Rotating before bounding: a multi-spin Ising model in a transverse field on a star with three arms

Each site has a spin ½ with Pauli matrices X, Y, Z, and a string is a product of these. Enclose the lowest eigenvalue E₀ of
  (a) H = 3Z₁Z₃Z₄ − 3Z₁Z₂Z₃ − 3Z₁Z₂Z₄ − X₁ − 2X₂ − 2X₃ − 2X₄
  (b) H = −3Z₁Z₃Z₄ − 3Z₁Z₂Z₃ − 3Z₁Z₂Z₄ − 2X₁ − 2X₂ − 2X₃ − 2X₄

Bounds, including intermediate ones, are rounded outwards (lower ones down, upper ones up). Percentages come from the rounded numbers as printed.

(a) A sum Σ aP of mutually anticommuting strings squares to Σ a², so it is at least −√(Σ a²). Splitting the terms into such groups,
  −2X₂ − 3Z₁Z₂Z₃ ≥ −√(4 + 9) = −√13
  −2X₃ + 3Z₁Z₃Z₄ ≥ −√(4 + 9) = −√13
  −2X₄ − 3Z₁Z₂Z₄ ≥ −√(4 + 9) = −√13
  −X₁ ≥ −1
and E₀ ≥ −1 − 3√13 ≥ −11.8167.

A unitary U = exp(iθG/2) keeps the spectrum but changes this bound, so G and θ can be chosen to improve it. A string P that anticommutes with G becomes U†PU = cP + i·sPG, where c = cos θ and s = sin θ. G = Z₁Y₂Z₃ with c = 0.6, s = 0.8 sends
  −3Z₁Z₂Z₃ → −1.8Z₁Z₂Z₃ − 2.4X₂, −3Z₁Z₂Z₄ → −1.8Z₁Z₂Z₄ − 2.4X₂Z₃Z₄, −X₁ → −0.6X₁ − 0.8Y₁Y₂Z₃, −2X₂ → −1.2X₂ + 1.6Z₁Z₂Z₃, −2X₃ → −1.2X₃ − 1.6Z₁Y₂Y₃
and gives H′ = 3Z₁Z₃Z₄ − 0.2Z₁Z₂Z₃ − 3.6X₂ − 1.8Z₁Z₂Z₄ − 2.4X₂Z₃Z₄ − 0.6X₁ − 0.8Y₁Y₂Z₃ − 1.2X₃ − 1.6Z₁Y₂Y₃ − 2X₄.

Grouping again,
  −0.6X₁ − 0.2Z₁Z₂Z₃ ≥ −0.633
  −3.6X₂ − 1.6Z₁Y₂Y₃ − 1.8Z₁Z₂Z₄ ≥ −4.332
  −1.2X₃ − 0.8Y₁Y₂Z₃ − 2.4X₂Z₃Z₄ ≥ −2.8
  −2X₄ + 3Z₁Z₃Z₄ ≥ −3.606
so E₀ ≥ −11.371.

For an upper bound, use the original H and take these blocks side by side (unnormalized, with Z = 1 on ↑):
  6|↓↑⟩ + |↓↓⟩ on sites 1 and 4, with ⟨X₁⟩ = 0, ⟨Z₁⟩ = −1, ⟨X₄⟩ = 12/37, ⟨Z₁Z₄⟩ = −35/37
  |↑↑⟩ + 6|↓↑⟩ + |↓↓⟩ on sites 2 and 3, with ⟨X₂⟩ = ⟨X₃⟩ = 6/19, ⟨Z₂⟩ = −18/19, ⟨Z₃⟩ = 18/19, ⟨Z₂Z₃⟩ = −17/19
A term's mean is the product of its parts' means in the blocks. This gives ⟨H⟩ = 3·(−35/37)·(18/19) − 3·(−1)·(−17/19) − 3·(−35/37)·(−18/19) − 2·(6/19) − 2·(6/19) − 2·(12/37) = −369/37 ≤ −9.9729.

Hence −11.371 ≤ E₀ ≤ −9.9729, a gap of 14% of the trial energy's depth below the spectrum's mean (at 0). Numerically (uncertified) E₀ ≈ −10.4333, so the lower bound has 67% of the slack.

(b) Grouping the terms,
  −2X₂ − 3Z₁Z₂Z₃ ≥ −√(4 + 9) = −√13
  −2X₃ − 3Z₁Z₃Z₄ ≥ −√(4 + 9) = −√13
  −2X₄ − 3Z₁Z₂Z₄ ≥ −√(4 + 9) = −√13
  −2X₁ ≥ −2
and E₀ ≥ −2 − 3√13 ≥ −12.8167.

G = Z₁Y₂Z₃ with c = 0.6, s = 0.8 sends
  −3Z₁Z₂Z₃ → −1.8Z₁Z₂Z₃ − 2.4X₂, −3Z₁Z₂Z₄ → −1.8Z₁Z₂Z₄ − 2.4X₂Z₃Z₄, −2X₁ → −1.2X₁ − 1.6Y₁Y₂Z₃, −2X₂ → −1.2X₂ + 1.6Z₁Z₂Z₃, −2X₃ → −1.2X₃ − 1.6Z₁Y₂Y₃
and gives H′ = −3Z₁Z₃Z₄ − 0.2Z₁Z₂Z₃ − 3.6X₂ − 1.8Z₁Z₂Z₄ − 2.4X₂Z₃Z₄ − 1.2X₁ − 1.6Y₁Y₂Z₃ − 1.2X₃ − 1.6Z₁Y₂Y₃ − 2X₄.
G = Y₁Z₃Z₄ with c = 0.96, s = −0.28 sends
  −3Z₁Z₃Z₄ → −2.88Z₁Z₃Z₄ + 0.84X₁, −0.2Z₁Z₂Z₃ → −0.192Z₁Z₂Z₃ + 0.056X₁Z₂Z₄, −1.8Z₁Z₂Z₄ → −1.728Z₁Z₂Z₄ + 0.504X₁Z₂Z₃, −1.2X₁ → −1.152X₁ − 0.336Z₁Z₃Z₄, −1.2X₃ → −1.152X₃ + 0.336Y₁Y₃Z₄, −2X₄ → −1.92X₄ + 0.56Y₁Z₃Y₄
and gives H″ = −3.216Z₁Z₃Z₄ − 0.312X₁ − 0.192Z₁Z₂Z₃ + 0.056X₁Z₂Z₄ − 3.6X₂ − 1.728Z₁Z₂Z₄ + 0.504X₁Z₂Z₃ − 2.4X₂Z₃Z₄ − 1.6Y₁Y₂Z₃ − 1.152X₃ + 0.336Y₁Y₃Z₄ − 1.6Z₁Y₂Y₃ − 1.92X₄ + 0.56Y₁Z₃Y₄.
G = X₁Y₂Z₄ with c = 0.6, s = −0.8 sends
  −3.216Z₁Z₃Z₄ → −1.9296Z₁Z₃Z₄ − 2.5728Y₁Y₂Z₃, 0.056X₁Z₂Z₄ → 0.0336X₁Z₂Z₄ − 0.0448X₂, −3.6X₂ → −2.16X₂ − 2.88X₁Z₂Z₄, 0.504X₁Z₂Z₃ → 0.3024X₁Z₂Z₃ − 0.4032X₂Z₃Z₄, −2.4X₂Z₃Z₄ → −1.44X₂Z₃Z₄ − 1.92X₁Z₂Z₃, −1.6Y₁Y₂Z₃ → −0.96Y₁Y₂Z₃ + 1.28Z₁Z₃Z₄, 0.336Y₁Y₃Z₄ → 0.2016Y₁Y₃Z₄ − 0.2688Z₁Y₂Y₃, −1.6Z₁Y₂Y₃ → −0.96Z₁Y₂Y₃ − 1.28Y₁Y₃Z₄, −1.92X₄ → −1.152X₄ + 1.536X₁Y₂Y₄
and gives H‴ = −0.6496Z₁Z₃Z₄ − 3.5328Y₁Y₂Z₃ − 0.312X₁ − 0.192Z₁Z₂Z₃ − 2.8464X₁Z₂Z₄ − 2.2048X₂ − 1.728Z₁Z₂Z₄ − 1.6176X₁Z₂Z₃ − 1.8432X₂Z₃Z₄ − 1.152X₃ − 1.0784Y₁Y₃Z₄ − 1.2288Z₁Y₂Y₃ − 1.152X₄ + 1.536X₁Y₂Y₄ + 0.56Y₁Z₃Y₄.

Grouping again,
  −0.312X₁ − 0.192Z₁Z₂Z₃ + 0.56Y₁Z₃Y₄ ≥ −0.67
  −2.2048X₂ − 3.5328Y₁Y₂Z₃ + 1.536X₁Y₂Y₄ ≥ −4.439
  −1.152X₃ − 1.6176X₁Z₂Z₃ − 1.2288Z₁Y₂Y₃ − 0.6496Z₁Z₃Z₄ ≥ −2.424
  −1.152X₄ − 2.8464X₁Z₂Z₄ − 1.728Z₁Z₂Z₄ − 1.8432X₂Z₃Z₄ − 1.0784Y₁Y₃Z₄ ≥ −4.121
so E₀ ≥ −11.654.

For an upper bound, use the original H and take these blocks side by side:
  7|↑⟩ + |↓⟩ on site 1, with ⟨X₁⟩ = 7/25, ⟨Z₁⟩ = 24/25
  5|↑⟩ + |↓⟩ on site 2, with ⟨X₂⟩ = 5/13, ⟨Z₂⟩ = 12/13
  5|↑⟩ + |↓⟩ on site 3, with ⟨X₃⟩ = 5/13, ⟨Z₃⟩ = 12/13
  5|↑⟩ + |↓⟩ on site 4, with ⟨X₄⟩ = 5/13, ⟨Z₄⟩ = 12/13
This gives ⟨H⟩ = −3·(24/25)·(12/13)·(12/13) − 3·(24/25)·(12/13)·(12/13) − 3·(24/25)·(12/13)·(12/13) − 2·(7/25) − 2·(5/13) − 2·(5/13) − 2·(5/13) = −8644/845 ≤ −10.2295.

Hence −11.654 ≤ E₀ ≤ −10.2295, a gap of 14% of the trial energy's depth below the spectrum's mean (at 0). Numerically E₀ ≈ −10.8203, so the lower bound has 59% of the slack.